Bi⁵¹⁺ with a weaker or stronger exclusion principle

Bi⁵¹⁺ (germanium-like bismuth) has 32 electrons and a fixed nucleus, with H = Σᵢ(−½∇ᵢ² − 83/rᵢ) + W (continuum, nonrelativistic, atomic units), where W sums 1/rᵢⱼ over 496 pairs. Suppose that the electrons were fermions with g spin states: g = 2 is the real case, and g = 32 has the same lowest energy as bosons. Bound the lowest energy E(g) for g = 1, 2, 5, 8, 12 and 32.

Bounds on energies and on their ratios are rounded outwards (lower ones down, upper ones up). Gaps and percentages come from the printed numbers.

Without W, shell n holds gn² particles at −3444.5/n²:

g | shell populations | Σ 1/(2n²) | E(g) ≥
1 | 1, 4, 9, 16, 2 | 51/25 | −14054
2 | 2, 8, 18, 4 | 25/8 | −21529
5 | 5, 20, 7 | 97/18 | −37125
8 | 8, 24 | 7 | −48223
12 | 12, 20 | 17/2 | −58557
32 | 32 | 16 | −110224

Smearing the 32 electrons to Gaussians of width s lowers their repulsion, and their difference from a screening charge (charges q shaped like exp(−r²/a²)) has a positive Coulomb energy. Dropping that square gives Onsager's inequality W ≥ Σᵢu(rᵢ) − D, with u(r) = maxₛ[Σq erf(r/√(a² + s²))/r − 1/(√(2π)s)] and D = ΣΣqq′/√(π(a² + a′²)). That leaves independent electrons, whose lowest levels we add up. This holds for every g, with g(2l + 1) places in each level of −½∇² − 83/r + u.

For g = 1, (q, a) = (1.7, 0.028), (5.7, 0.079), (14.9, 0.2), (9.7, 0.37) gives D ≤ 2069.98 and, per electron, the lower bounds 1s −3223.81, 2s −679.96, 2p³ −671.50, 3s −248.62, 3p³ −243.64, 3d⁵ −233.84, 4s −120.26, 4p³ −117.53, 4d⁵ −112.25, 4f⁷ −104.92, 5s −70.43, 5p −68.97, so E(1) ≥ −9974.95 − 2069.98 ≥ −12045. Hartree–Fock for 1s 2s 2p³ 3s 3p³ 3d⁵ 4s 4p³ 4d⁵ 4f⁷ 5s 5p gives E(1) ≤ −11930.

For g = 2, (q, a) = (1.6, 0.017), (5.8, 0.049), (17, 0.13), (7.6, 0.28) gives D ≤ 3236.11 (the unrounded sum of self-energies near 60.1, 274, 887, 82.3 and cross terms near 202, 234, 48.9, 801, 175, 472) and, per electron, the lower bounds 1s² −3107.80, 2s² −614.66, 2p⁶ −598.05, 3s² −220.91, 3p⁶ −213.04, 3d¹⁰ −198.31, 4s² −110.33, 4p² −106.78, so E(2) ≥ −15170.60 − 3236.11 ≥ −18407. Hartree–Fock for [Ar] 3d¹⁰ 4s² 4p² gives E(2) ≤ −18163.

For g = 5, (q, a) = (2.4, 0.012), (3, 0.025), (17, 0.061), (9.5, 0.17) gives D ≤ 5690.50 and, per electron, the lower bounds 1s⁵ −2889.37, 2s⁵ −530.10, 2p¹⁵ −497.43, 3s⁵ −197.81, 3p² −186.94, so E(5) ≥ −25921.73 − 5690.50 ≥ −31613. Hartree–Fock for 1s⁵ 2s⁵ 2p¹⁵ 3s⁵ 3p² gives E(5) ≤ −31063.

For g = 8, (q, a) = (2, 0.0091), (4.9, 0.018), (12.9, 0.053), (12.2, 0.089) gives D ≤ 7756.17 and, per electron, the lower bounds 1s⁸ −2746.09, 2s⁸ −485.30, 2p¹⁶ −445.60, so E(8) ≥ −32980.72 − 7756.17 ≥ −40737. Hartree–Fock for 1s⁸ 2s⁸ 2p¹⁶ gives E(8) ≤ −39952.

For g = 12, (q, a) = (3, 0.0087), (7.5, 0.018), (11.6, 0.057), (9.8, 0.095) gives D ≤ 8961.08 and, per electron, the lower bounds 1s¹² −2646.49, 2s¹² −476.73, 2p⁸ −435.36, so E(12) ≥ −40961.52 − 8961.08 ≥ −49923. Hartree–Fock for 1s¹² 2s¹² 2p⁸ gives E(12) ≤ −48920.

For g = 32, (q, a) = (3.6, 0.0073), (17.1, 0.015), (11.3, 0.03) gives D ≤ 22334.52 (the unrounded sum of self-energies near 708, 7777, 1698 and cross terms near 4164, 1487, 6501) and, per electron, the lower bounds 1s³² −2073.40, so E(32) ≥ −66348.80 − 22334.52 ≥ −88684. Hartree–Fock for 1s³² gives E(32) ≤ −86208. By hand, 32 copies of exp(−ζr) with ζ = 83 − 5 × 31/16 = 73.3125 give −32ζ²/2 ≤ −85995.

Each gap, split by evaluating the steps in the determinant, against its exchange and self-interaction energy X (uncertified):

g | gap | gap/upper bound's size | smearing loss | dropped square | the rest | X | gap/X
1 | 115 | 0.96% | 43 | 71 | 1 | 208 | 0.55
2 | 244 | 1.3% | 108 | 134 | 2 | 261 | 0.93
5 | 550 | 1.8% | 250 | 295 | 5 | 352 | 1.6
8 | 785 | 2.0% | 352 | 428 | 5 | 417 | 1.9
12 | 1003 | 2.1% | 442 | 554 | 7 | 453 | 2.2
32 | 2476 | 2.9% | 1020 | 1439 | 17 | 719 | 3.4

Thomas–Fermi theory would make E proportional to g^(2/3), which ratios of the bounds can test.

g | (g/2)^(2/3) | E(g)/E(2), certified | that scaling is
1 | 0.630 | 0.648 to 0.664 | too small
5 | 1.842 | 1.687 to 1.741 | too large
8 | 2.520 | 2.170 to 2.243 | too large
12 | 3.302 | 2.657 to 2.749 | too large
32 | 6.350 | 4.683 to 4.883 | too large

So the exclusion principle costs Bi⁵¹⁺ between 67801 and 70521 hartree.